A correlation in the three-state Potts antiferromagnet on the square lattice

The infinite square lattice has a site at each integer (x,y). Bonds join sites that differ by (1,0) or (0,1). Each site has one of the colours a, b, c, and δᵢⱼ is 1 for equal colours and 0 otherwise. The Boltzmann weight has a factor (1/2)^δᵢⱼ for each bond. Bound ⟨δᵢⱼ⟩ on sites (0,0) and (0,1), averaged over the lattice's symmetries, in any periodic Gibbs state.

Bounds are rounded outwards (lower ones down, upper ones up), and the gaps between them come from the printed numbers.

Averaging over lattice symmetries and permuting the colours keeps a state Gibbs. In a Gibbs state any finite set of free sites has Boltzmann probabilities given its boundary (the Dobrushin–Lanford–Ruelle equations), but the boundary's distribution is unknown. So any quantity's average lies between its least and greatest conditional mean, and terms that average to zero by symmetry may be added to it first. The tables give these conditional means, with one boundary state for each distinct row of means, and in each ⟨X⟩ is the wanted average.

Let site 0 = (0,0) be free, with the boundary 1 = (1,0), 2 = (−1,0), 3 = (0,1), 4 = (0,−1). Take X = (δ₀₁ + δ₀₂ + δ₀₃ + δ₀₄)/4.
boundary | odds a:b:c | X
aaaa | 1:16:16 | 1/33
aaab | 1:4:8 | 7/52
aabb | 1:1:4 | 1/6
aabc | 1:2:2 | 3/10
X is least at aaaa, so ⟨X⟩ ≥ 1/33. X is greatest at aabc, so ⟨X⟩ ≤ 3/10.

Let sites 0 = (0,0) and 1 = (0,1) be free, with the boundary 2 = (1,0), 3 = (−1,0), 4 = (0,−1), 5 = (1,1), 6 = (−1,1), 7 = (0,2). Take X = δ₀₁, Y = (δ₂₅ + δ₃₆)/2 and V = (δ₀₂ + δ₀₃ + δ₀₄ + δ₁₅ + δ₁₆ + δ₁₇ + δ₂₅ + δ₃₆)/8. By symmetry ⟨X⟩ = ⟨Y⟩ and ⟨X⟩ = ⟨V⟩.
boundary | X | Y | V | X − (1/26)(X − Y) + (1/7)(X − V) | X + (1/8)(X − Y) − (1/2)(X − V)
aaaaaa | 129/449 | 1 | 137/449 | 0.312 | 0.207
aaaaab | 7/27 | 1 | 0.354 | 0.274 | 0.214
aaaaba | 7/27 | 1/2 | 173/756 | 0.273 | 0.214
aaaabb | 3/14 | 1/2 | 25/112 | 0.224 | 0.183
aaaabc | 1/5 | 1/2 | 37/136 | 0.201 | 0.199
aaabba | 3/14 | 0 | 11/112 | 0.223 | 0.183
aaabbb | 40/249 | 0 | 13/332 | 0.172 | 0.120
aaabbc | 2/15 | 0 | 67/840 | 0.136 | 0.123
aaabca | 1/5 | 0 | 5/34 | 0.200 | 0.199
aabaab | 3/11 | 1 | 127/308 | 0.281 | 155/616
aabaac | 17/81 | 1 | 127/324 | 0.214 | 0.202
aababa | 3/11 | 1/2 | 177/616 | 0.279 | 155/616
aababb | 10/39 | 1/2 | 89/312 | 0.262 | 0.240
aababc | 1/5 | 1/2 | 9/28 | 0.194 | 0.223
aabaca | 17/81 | 1/2 | 173/648 | 0.213 | 0.202
aabacc | 1/6 | 1/2 | 29/112 | 0.166 | 0.171
aabbba | 10/39 | 0 | 25/156 | 0.260 | 0.240
aabbbc | 1/6 | 0 | 15/112 | 0.165 | 0.171
aabbca | 1/5 | 0 | 11/56 | 0.193 | 0.223
aabbcc | 6/43 | 0 | 11/86 | 1063/7826 | 0.151
abaabb | 10/39 | 1 | 16/39 | 0.263 | 0.240
abaabc | 1/5 | 1 | 25/56 | 0.196 | 0.223
ababaa | 3/11 | 0 | 25/154 | 0.278 | 155/616
abacaa | 17/81 | 0 | 23/162 | 0.212 | 0.202
abacbc | 6/43 | 1/2 | 87/344 | 0.137 | 0.151
abcabc | 1/5 | 1 | 1/2 | 0.188 | 0.250
abcacb | 1/5 | 1/2 | 3/8 | 0.187 | 0.250
abcbac | 1/5 | 0 | 1/4 | 0.185 | 0.250
X − (1/26)(X − Y) + (1/7)(X − V) is least at aabbcc, so ⟨X⟩ ≥ 1063/7826. X + (1/8)(X − Y) − (1/2)(X − V) is greatest at aabaab, aababa and ababaa, so ⟨X⟩ ≤ 155/616.

Using every such identity gives a linear program for the boundary states' probabilities. Each row below adds one set of free sites, which replaces any that it contains. Gaps are relative to |⟨δᵢⱼ⟩ − 1/3|, the distance from random states, which is 0.141 at the Monte Carlo estimate ⟨δᵢⱼ⟩ ≈ 0.192.
region added | unknowns | ⟨δᵢⱼ⟩ ≥ | ⟨δᵢⱼ⟩ ≤ | gap | time
each single site | 6 | 0.030 | 0.300 | 191% | 0.02 s
(0,0), (0,1) | 44 | 0.140 | 0.250 | 78% | 0.03 s
(0,0), (1,0), (0,1) | 196 | 0.164 | 0.216 | 37% | 0.3 s
(0,0), (0,1), (0,2) | 510 | 0.164 | 0.208 | 31% | 2 s
(0,0), (1,0), (0,1), (1,1) | 486 | 0.164 | 0.207 | 30% | 2 s
(1,−1), (0,0), (1,0), (2,0), (1,1) | 344 | 0.164 | 0.207 | 30% | 4 s

In row 3, the range is [0.136, 0.262] from one region and its own symmetries alone, the same with identities between single sites and [0.161, 0.221] with those between pairs. The largest shifts, in total variation, that each neighbour alone can cause in a site's distribution sum to as much as 4×4/13 ≈ 1.23, so Dobrushin's criterion does not apply. With the weight (1/2)^(δᵢⱼ) changed to w^(δᵢⱼ), row 3 gives [0.029, 0.139] at w = 1/5, [0.077, 0.170] at w = 1/3, [0.239, 0.258] at w = 2/3 and [0.283, 0.289] at w = 4/5.